Quantum bond vibrations in a C₂₂H₁₆ skeleton with one four-membered ring and three six-membered rings

In a Su–Schrieffer–Heeger model without Coulomb terms, 22 π electrons in all, each of spin ½, move on 22 carbon atoms, bonded along 1–2–3–4–5–6–7–8–9–10–11–12–5, 7–10, 8–16–15–14–13–9, 13–17–18–19–20–21–22–17. The one-electron matrix h has −t on each of the 25 bonds, and each t is the coordinate of its own untruncated oscillator, with the potential (t − 1)²/κ and the quantum ω. In units of an unstrained bond's hopping, κ = 0.6 and ω = 0.1. Enclose the ground energy E, counted from the free oscillators' zero-point energy.

Bounds are rounded outwards (lower ones down, upper ones up), and both terms of a bond's energy are rounded so as to lower it. The tables' gaps come from the printed numbers.

At t = 1, det(x + h) = (x − 1)(x + 1)(x² − 2)(x¹⁸ − 22x¹⁶ + 195x¹⁴ − 903x¹² + 2369x¹⁰ − 3577x⁸ + 3030x⁶ − 1347x⁴ + 276x² − 18). The occupied Hückel levels are −2.588, −2.168, −1.949, −1.650, −1.414, −1.352, −1.093, −1.000, −0.730, −0.640, −0.340, which before rounding give −29.850. A Lewis structure that doubles 1–2, 3–4, 5–12, 6–7, 8–16, 9–13, 10–11, 14–15, 17–22, 18–19, 20–21, at t = 1.6, gives E ≤ −11·2.6 = −28.6.

At any geometry the electrons' energy is at least −tr|X|, with X = h − μ, and tr|X| ≤ tr(A + XA⁻¹X)/2 for every matrix A > 0. That is quadratic in the t's, so H lies above a set of softened harmonic oscillators. For μ = 0 and a diagonal A, each atom adds −A/2. A bond gains −ct², with c the mean of 1/A on its two atoms, and its ground energy is −c/(1 − κc) + (ω/2)(√(1 − κc) − 1).
A = 2.1, as in McClelland's bound, gives E ≥ −22·1.05 − 25(0.6667 + 0.0078) = −39.9625. Better, take A = 1.5 on the one atom with one bond, 2 on the 14 atoms with two bonds and 2.4 on the seven atoms with three bonds:
one bond of type 1–2: c = 7/12, 1 − κc = 13/20, energy −0.8975 − 0.0097
nine bonds of type 2–2: c = 1/2, 1 − κc = 7/10, energy −0.7143 − 0.0082
nine bonds of type 2–3: c = 11/24, 1 − κc = 29/40, energy −0.6322 − 0.0075
six bonds of type 3–3: c = 5/12, 1 − κc = 3/4, energy −0.5556 − 0.0067
So E ≥ −(1·1.5 + 14·2 + 7·2.4)/2 − 1·0.9072 − 9·0.7225 − 9·0.6397 − 6·0.5623 = −39.6908.

From above, relaxing the bonds to t = 1 + κp, with p the bond order, moves the levels to −3.40, −2.95, −2.67, −2.30, −1.89, −1.83, −1.51, −1.41, −1.07, −0.99, −0.62, at an elastic cost of 5.726. From the unrounded levels, that determinant gives E ≤ −35.527, and mixing in states with one phonon and one electron–hole pair gives E ≤ −35.595 (50 ms). The unrounded levels' HOMO–LUMO gap goes from 0.680 to 1.237. The tables give upper minus lower bound relative to the upper bound's gain over Hückel, here 5.745. The choice A = |X|, with μ at the Fermi level, makes the inequality exact at one geometry. At the relaxed one its diagonal is 1.42, 1.91, 1.78, 1.76, 2.13, 1.78, 2.02, 2.01, 1.96, 1.99, 1.84, 1.77, 2.09, 1.80, 1.85, 1.82, 2.13, 1.81, 1.87, 1.84, 1.87, 1.81. The first two rows are worked above, and each later bound is a separate certificate with a full matrix A.
A | E ≥ | gap
a number | −39.9625 | 76%
by number of bonds | −39.6908 | 71%
|X| with every t ≈ 1.36 | −36.218 | 11%
|X| at the relaxed geometry | −35.816 | 3.8%
optimized (10 ms) | −35.813 | 3.8%

At the relaxed geometry the comparison potential touches the true one and is convex, so for classical nuclei that geometry is the global minimum (to 10⁻⁶ in energy). The optimized A leaves frequencies of 0.63 to 0.88 times ω. Against the determinant it loses 0.286, 0.98% of that in the potential's minimum and 99.02% in zero-point energy, while the phonon admixture gains 0.068. Uncertified:
bonds | Hückel p | relaxed t | mean t in the lower bound
1–2 | 0.87 | 1.55 | 1.54
2–3 | 0.48 | 1.24 | 1.24
3–4 | 0.79 | 1.51 | 1.50
4–5 | 0.45 | 1.23 | 1.24
5–6 | 0.55 | 1.34 | 1.34
5–12 | 0.61 | 1.39 | 1.38
6–7 | 0.71 | 1.43 | 1.43
7–8 | 0.27 | 1.13 | 1.14
7–10 | 0.54 | 1.34 | 1.33
8–9 | 0.56 | 1.35 | 1.34
8–16 | 0.68 | 1.42 | 1.41
9–10 | 0.29 | 1.15 | 1.16
9–13 | 0.63 | 1.39 | 1.38
10–11 | 0.66 | 1.41 | 1.40
11–12 | 0.65 | 1.38 | 1.38
13–14 | 0.58 | 1.35 | 1.35
13–17 | 0.38 | 1.20 | 1.20
14–15 | 0.70 | 1.43 | 1.42
15–16 | 0.61 | 1.36 | 1.36
17–18, 17–22 | 0.62 | 1.38 | 1.37
18–19, 21–22 | 0.68 | 1.41 | 1.40
19–20, 20–21 | 0.66 | 1.40 | 1.39

one change | range of relaxed t | E ≥, relaxed A | E ≥, optimized A | E ≤ | gap
ω = 0.03 | as above | −35.614 | −35.614 | −35.548 | 1.2%
ω = 0.3 | as above | −36.392 | −36.368 | −35.714 | 11%
ω = 0.5 | as above | −36.969 | −36.904 | −35.813 | 18%
ω = 1 | as above | −38.409 | −38.177 | −36.012 | 35%
κ = 0.1 | 1.03 to 1.09 | −30.849 | −30.849 | −30.804 | 4.7%
κ = 0.2 | 1.05 to 1.18 | −31.845 | −31.845 | −31.759 | 4.5%
κ = 0.3 | 1.07 to 1.27 | −32.839 | −32.838 | −32.716 | 4.3%
κ = 1.2 | 1.22 to 2.13 | −41.766 | −41.761 | −41.398 | 3.1%
κ = 1.5 | 1.26 to 2.43 | −44.746 | −44.740 | −44.319 | 2.9%